The 3dπ level of ClLi¹⁹⁺ at R = 1.5 bohr

An electron in ℝ³ has H = −½Δ − 17/r_A − 3/r_B in atomic units, with A and B fixed 1.5 apart. In ξ = (r_A+r_B)/1.5 and η = (r_B−r_A)/1.5, 3dπ has axial angular momentum m = 1, no node in ξ and one node in η. We enclose the 3dπ eigenvalue E.

Bounds are rounded outwards (lower ones down, upper ones up). Gaps and percentages come from the printed numbers, unless stated otherwise.

At R = 0 the level is the 3d state of charge 20, at −200/9. 2pπ and 3dπ never cross, so at large R they end at −289/8 (n = 2 on A) and −289/18 (n = 3 on A), 3dπ with parabolic numbers n₁ = 0, n₂ = 1. The multipole series −289/18 − 3/R − 27/(34R²) + 27/(289R³) estimates −18.381, without proof.

With E = −(8/9)p², 2r_Ar_B(H−E) splits into
X = −∂(ξ²−1)∂ + 1/(ξ²−1) + p²(ξ²−1) − 30ξ on ξ > 1 and Y = −∂(1−η²)∂ + 1/(1−η²) + p²(1−η²) − 21η on |η| < 1.
Let α be X's lowest eigenvalue, and β Y's second. Both grow with p, and they cancel at the p of 3dπ. So any p and λ with α ≥ λ ≥ −β prove E ≥ −(8/9)p², and the reverse inequalities prove the reverse.

For a lower bound take p = 4.55 and λ = −16.75, and put ν = 30/2p = 300/91 and x = 9.1(ξ−1). Expand in Laguerre functions, f = √x e^(−x/2) Σ cₖLₖ⁽¹⁾(x), whose squared norms go as the binomials C(k+1,1). X is the diagonal 18.2(k+1) − ν(ν−1) − 30, plus D†D with D = x d/dx + x/2 − 209/91, minus 4.55/(x+18.2). D†D is a sum of squares that link neighbouring k. The last term is −1/4 plus more squares, since f²x/(x+18.2) is the minimum of (f−d)² + xd²/18.2 over a second series d with coefficients dₖ. Dropping the squares that reach k ≥ 2 can only lower X + 16.75. It leaves a diagonal tail ≥ 33.5 and this form, exact in the proof and rounded here:
−2.872c₀² + 30.66c₁² + (1.797c₀ + 2c₁)² + 0.25(c₀ − d₀)² + 0.5(c₁ − d₁)² + 0.02747(d₀ − d₁)².
Gaussian elimination, here and below on the exact form, gives the pivots 0.277 (d₀), 0.381 (c₀), 0.523 (d₁), 1.16 (c₁). Each negative one counts an eigenvalue under λ, and with no negative pivot, α ≥ −16.75.

On series Σ (2l+1)uₗPₗ⁽¹⁾(η) of associated Legendre functions, Y − 16.75 has the form Σ C(l+1,2)[(2l+1)(l²+l−37.75)uₗ² + 21(l+2)(uₗ−uₗ₊₁)² + 20.7025(l+2)(l+3)(uₗ−uₗ₊₂)²/(2l+3)]. Dropping the squares that reach l ≥ 10 leaves a tail ≥ 72.25 and this symmetric 9×9 band matrix:
l | diagonal | to l+1 | to l+2 | pivot
1 | 5.436 | −63 | −49.69 | 5.44
2 | 16.2 | −252 | −177.5 | −714
3 | 264.2 | −630 | −414.1 | 770
4 | 1260 | −1260 | −790.5 | 1071
5 | 3938 | −2205 | −1338 | 1647
6 | 9771 | −3528 | −2087 | 2562
7 | 20892 | −5292 | −3069 | 4746
8 | 35900 | −7560 | – | 11622
9 | 55303 | – | – | 35838
With one negative pivot, β ≥ 16.75 and E ≥ −(8/9)(4.55)² ≥ −18.41.

For an upper bound keep every square, but set the coefficients with k ≥ 2 or l ≥ 10 to zero, which can only raise α and β. At p = 4.53, λ = −16.8 and ν = 500/151, X + 16.8 gives
−2.983c₀² + 30.27c₁² + (1.811c₀ + 2c₁)² + 2(0.8113c₁)² + 0.25(c₀ − d₀)² + 0.5(c₁ − d₁)² + 0.02759(d₀ − d₁)² + 0.08278d₁²,
which is about −1.3 at (d₀, c₀, d₁, c₁) = (7, 8, 0, −1), so α < −16.8. Y − 16.8 gives Σ C(l+1,2)[(2l+1)(l²+l−37.8)uₗ² + 21(l+2)(uₗ−uₗ₊₁)² + 20.5209(l+2)(l+3)(uₗ−uₗ₊₂)²/(2l+3)]:
l | diagonal | to l+1 | to l+2 | pivot
1 | 4.850 | −63 | −49.25 | 4.85
2 | 13.89 | −252 | −175.9 | −804
3 | 258.1 | −630 | −410.4 | 746
4 | 1247 | −1260 | −783.5 | 1032
5 | 3914 | −2205 | −1326 | 1512
6 | 9732 | −3528 | −2069 | 1745
7 | 20832 | −5292 | −3042 | −4254
8 | 40128 | −7560 | – | 77107
9 | 71432 | – | – | 73570
With 2 negative pivots, β < 16.8 and E < −18.24.

Keeping N Laguerre and L Legendre terms, and tuning p, gives these bounds on E. The spreads are the distances between the two bounds on α, and on β, at the true p.
N | L | α spread | β spread | lower | upper | gap/(−E) | time
0 | 0 | – | – | −116 | none | – | 10 ms
2 | 3 | 0.01 | 26 | −59.3 | −14.0 | 247% | 9 ms
2 | 5 | 0.01 | 7 | −22.8 | −17.4 | 29% | 9 ms
2 | 7 | 0.01 | 0.8 | −18.91 | −18.30 | 3.3% | 9 ms
2 | 9 | 0.01 | 0.01 | −18.376 | −18.358 | 0.098% | 10 ms
3 | 11 | 2×10⁻⁶ | 7×10⁻⁵ | −18.360404 | −18.360356 | 0.00026% | 10 ms
3 | 13 | 2×10⁻⁶ | 2×10⁻⁷ | −18.3603602 | −18.3603586 | 8.7×10⁻⁶% | 10 ms
The first row, with no squares, solves 4p + 15/p − 225/p² = 45.25. With long cuts but one whole group of squares omitted, the bound is −47.6 without p²(1−η²) (159% too low), −42.9 without 21(1−η) (134% too low), −20.2 without D†D (10% too low) and −18.381 without the differences of the dₖ (0.11% too low). The estimate −18.381 was 0.11% too low.

Uncertified, the eigenfunctions of X and Y for 3dπ have ⟨ξ⟩ = 1.268, ⟨ξ²⟩ = 1.643, ⟨η⟩ = 0.523 and ⟨η²⟩ = 0.368. So ⟨1/r_A⟩ = (4/3)(1.268 + 0.523)/(1.643 − 0.368) = 1.87, ⟨1/r_B⟩ = (4/3)(1.268 − 0.523)/(1.643 − 0.368) = 0.779. Their unrounded values give ⟨−½Δ⟩ = 15.8 and, by the virial theorem, dE/dR = 1.7.

Going through the components of 3d, cuts that reach a gap of 0.01% before rounding give:
level | ξ, η nodes | p | N | L | E
3dσ | 0, 2 | 4.7 | 3 | 11 | [−19.269, −19.266]
3dπ | 0, 1 | 4.5 | 3 | 10 | [−18.362, −18.360]
3dδ | 0, 0 | 4.5 | 2 | 9 | [−17.963, −17.961]
This proves 3dσ < 3dπ < 3dδ.